A band-filling lower bound for the Hubbard model on the hyperkagome lattice at n = 1

Spin-½ electrons move on an infinite three-dimensional lattice with sites A, B, C, D, E and F in each cell. Each cell's bonds, with the far end's cell offset in brackets, are A–B, A–C, A–D, B–C, B–E, C–F, D–B(1,0,0), D–E(1,0,0), E–C(0,1,0), E–F(0,1,0), F–A(0,0,1), F–D(0,0,1). Each site has four bonds.

  H = −Σ_bonds t T_ij + Σ_sites U d_i,

with T_ij = Σ_σ (c†_iσ c_jσ + h.c.), n_i = n_i↑ + n_i↓ and d_i = n_i↑ n_i↓. Here t = 1 and U = 2. There is n = 1 electron per site, and e is the ground-state energy per site. How well does Pauli's principle for the Hubbard operators bound e?

Bounds are rounded outwards (lower ones down, upper ones up). Gaps and percentages come from the printed numbers.

All sites are equivalent, so a ground state averaged over lattice symmetries and spin rotations has ⟨n_iσ⟩ = 1/2. Split c_σ into ξ_σ = c_σ(1 − n_−σ) and η_σ = c_σ n_−σ. Their mean anticommutators are 1/2 and 1/2, with no cross term. On a site Σ_σ η†η = 2d and ξ†η = 0, so for any μ and λ, H − μN is a quadratic form in (ξ, η). Each level ε of the hopping matrix gives it the block [[ε − μ, ε − λ], [ε − λ, ε − μ + 1]]. Since 0 ≤ A†A ≤ {A, A†} for any sum A of these operators, the matching block of occupations lies between 0 and diag(1/2, 1/2). Its least energy f is the sum of the negative eigenvalues of that diagonal matrix times the form's block. They solve E² − τE + D = 0, with τ the product's trace and D its determinant. With both spins,
  e ≥ μ + 2 avg f(ε),
where avg is the mean over the levels.

At wave vector k the levels solve ε⁶ − 12ε⁴ + (8 + 2 cos k₁ + 2 cos k₂ + 2 cos k₃ + 2 cos(k₁ + k₂ + k₃))ε³ + (30 − 6 cos k₁ − 6 cos k₂ − 6 cos k₃ − 2 cos(k₁ + k₂) − 2 cos(k₁ + k₃) − 2 cos(k₂ + k₃) − 6 cos(k₁ + k₂ + k₃))ε² − (24 − 8 cos(k₁ + k₂) − 8 cos(k₁ + k₃) − 8 cos(k₂ + k₃))ε − 8 + 8 cos k₁ + 8 cos k₂ + 8 cos k₃ − 8 cos(k₁ + k₂) − 8 cos(k₁ + k₃) − 8 cos(k₂ + k₃) + 8 cos(k₁ + k₂ + k₃) = 0. Let w sum the products of t over the walks of j steps from A to each site. By j:
    1: 1 on F(0,0,−1), B, C, D. Σw² = 4.
    2: 4 on A; 1 on D(−1,0,0), E(0,−1,−1), E(0,−1,0), C(0,0,−1), F(0,0,−1), B, C, D, E, F, B(1,0,0), E(1,0,0). Σw² = 28.
    3: 7 on 4 sites; 4 on A; 2 on 8 sites; 1 on 16 sites. Σw² = 260.
    4: 28 on A; 15 on 4 sites; 11 on 8 sites; 3 on 16 sites; 1 on 32 sites. Σw² = 2828.
    5: 65 on 4 sites; 60 on A; 32 on 8 sites; 16 on 16 sites; 4 on 32 sites; 2 on 10 sites; 1 on 44 sites. Σw² = 33384.
    6: 260 on A; 189 on 4 sites; 129 on 8 sites; 56 on 16 sites; 24 on 4 sites; 23 on 12 sites; 22 on 16 sites; 11 on 8 sites; 10 on A(−1,0,−1), A(1,0,1); 6 on 24 sites; 5 on 20 sites; 2 on 6 sites; 1 on 64 sites. Σw² = 412804.
The moment M_j = avg ε^j is (−1)^j w at the start, and M_2j = Σw². These and longer walks give M_1 = 0, M_2 = 4, M_3 = −4, M_4 = 28, M_5 = −60, M_6 = 260, M_7 = −756 and M_8 = 2828.

A site's |t| add up to 4, so x = ε/4 lies in [−1, 1], and any polynomial p(x) ≤ f there gives a bound. It suffices that p ≤ 0, p ≤ τ and p² − τp + D ≥ 0, which exact root isolation confirms. The mean of x^j is M_j/4^j, shown rounded where it is long.
  μ = 0.5, λ = 0: τ = ε, D = −0.0625, p = −1.941x² + 2x − 0.546, and 0.5 + 2(−0.546 − 1.941 × 0.25) gives e ≥ −1.5625.
  μ = 1.2, λ = 0.8: τ = ε − 0.7, D = 0.05ε − 0.1, p = −0.76x⁴ − 1.975x³ − 1.841x² + 3.25x − 0.89, and 1.2 + 2(−0.89 − 1.841 × 0.25 − 1.975 × (−0.0625) − 0.76 × 0.10938) gives e ≥ −1.4199.
  μ = 1.1, λ = 0.6: τ = ε − 0.6, D = −0.0625, p = −0.266x⁶ + 1.29x⁵ + 1.355x⁴ − 1.95x³ − 2.693x² + 3x − 0.755, and 1.1 + 2(−0.755 − 2.693 × 0.25 − 1.95 × (−0.0625) + 1.355 × 0.10938 + 1.29 × (−15/256) − 0.266 × 65/1024) gives e ≥ −1.4013.
For the last, with each entry rounded from its exact value:
ε | τ | D | roots | f | p
−4 | −4.600 | −0.063 | −4.614, 0.014 | −4.614 | −4.699
−3 | −3.600 | −0.063 | −3.617, 0.017 | −3.617 | −3.622
−2 | −2.600 | −0.063 | −2.624, 0.024 | −2.624 | −2.644
−1 | −1.600 | −0.063 | −1.638, 0.038 | −1.638 | −1.639
0 | −0.600 | −0.063 | −0.691, 0.091 | −0.691 | −0.755
1 | 0.400 | −0.063 | −0.120, 0.520 | −0.120 | −0.197
2 | 1.400 | −0.063 | −0.043, 1.443 | −0.043 | −0.051
3 | 2.400 | −0.063 | −0.026, 2.426 | −0.026 | −0.155
4 | 3.400 | −0.063 | −0.018, 3.418 | −0.018 | −0.019

Upper bounds come from trial states. Uncorrelated sites, filled at random so as to minimize just the on-site terms, have energy 0. A Hartree–Fock state with no appreciable local spins and about equal densities on all sites gives e ≤ −1.2527. Separate rods holding 19/24 of the bonds, in matrix-product states of bond dimension 50, give e ≤ −1.0939. A gap is the distance from a lower bound to −1.2527, relative to the energy 1.2527 gained over the uncorrelated sites.

Higher degrees use longer walks:
highest degree allowed | μ | λ | lower bound | gap | seconds
2 | 0.5 | 0 | −1.5625 | 25% | 0.1
4 | 1.2 | 0.8 | −1.4199 | 13% | 0.2
6 | 1.1 | 0.6 | −1.4013 | 12% | 0.1
8 | 0.97 | 0.48 | −1.3639 | 8.9% | 0.2
12 | 1 | 0.51 | −1.3587 | 8.5% | 0.5
16 | 0.97 | 0.48 | −1.3564 | 8.3% | 0.6
24 | 1 | 0.49 | −1.3559 | 8.2% | 1

Bounding the two parts of H separately gives −1.7575 for the free band (at degree 24) and 0 for the on-site term, a gap of 40%. The table's last row closes 80% of that. With λ = μ, so that no multiple of ξ†η = 0 is added to H − μ Σ c†c, degree 24 gives −1.5424 in place of −1.3559.

Anderson's bound instead spreads one cell of H − μN over equivalent terms of an operator h on the sites A000 D000 B100 E100 C110 F110, numbered from 1, and takes its lowest level over all particle numbers. Sites are named by position, so B100 is site B of cell (1,0,0). The best weights, at μ = 1.74, round to
  h = −0.2 T_12 − 1.18 T_23 − 2.77 T_24 − 2.68 T_34 − 4.53(T_45 + T_46)/2 − 0.64 T_56 + 0.09 d_1 + 1.75 d_2 + 1.41 d_3 + 6.82 d_4 + 1.93(d_5 + d_6)/2 + 0.02 n_1 − 1.83 n_2 − 1.57 n_3 − 5.02 n_4 − 2.04(n_5 + n_6)/2.
With 0, 1, 2, … electrons the lowest levels are about 0.00, −8.90, −15.87, −17.88, −19.65, −19.729, −19.740, −19.735, −19.45, −18.96, −18.06, −14.47, −8.88. The proved minimum gives e ≥ [−19.7397 + 1.74 × 6]/6 ≥ −1.5500. A separate certificate, not shown, has less rounded coefficients, and its own minimum over all particle numbers gives −1.5495.
Below, U varies, and new upper bounds are from mean-field states.
U | separate parts | degree 24 | cluster | upper bound
0.5 | −1.7575 | −1.6393 | −1.8789 | −1.6277
1 | −1.7575 | −1.5340 | −1.7644 | −1.5027
2 | −1.7575 | −1.3559 | −1.5495 | −1.2527
4 | −1.7575 | −1.0907 | −1.1750 | −0.7527
8 | −1.7575 | −0.7631 | −0.6676 | −0.3673
The cluster beats the degree-24 bound at U = 8.

Result: −1.3559 ≤ e ≤ −1.2527, a gap of 8.2%. The lower bound comes from band filling at degree 24, by a separate certificate that is not shown.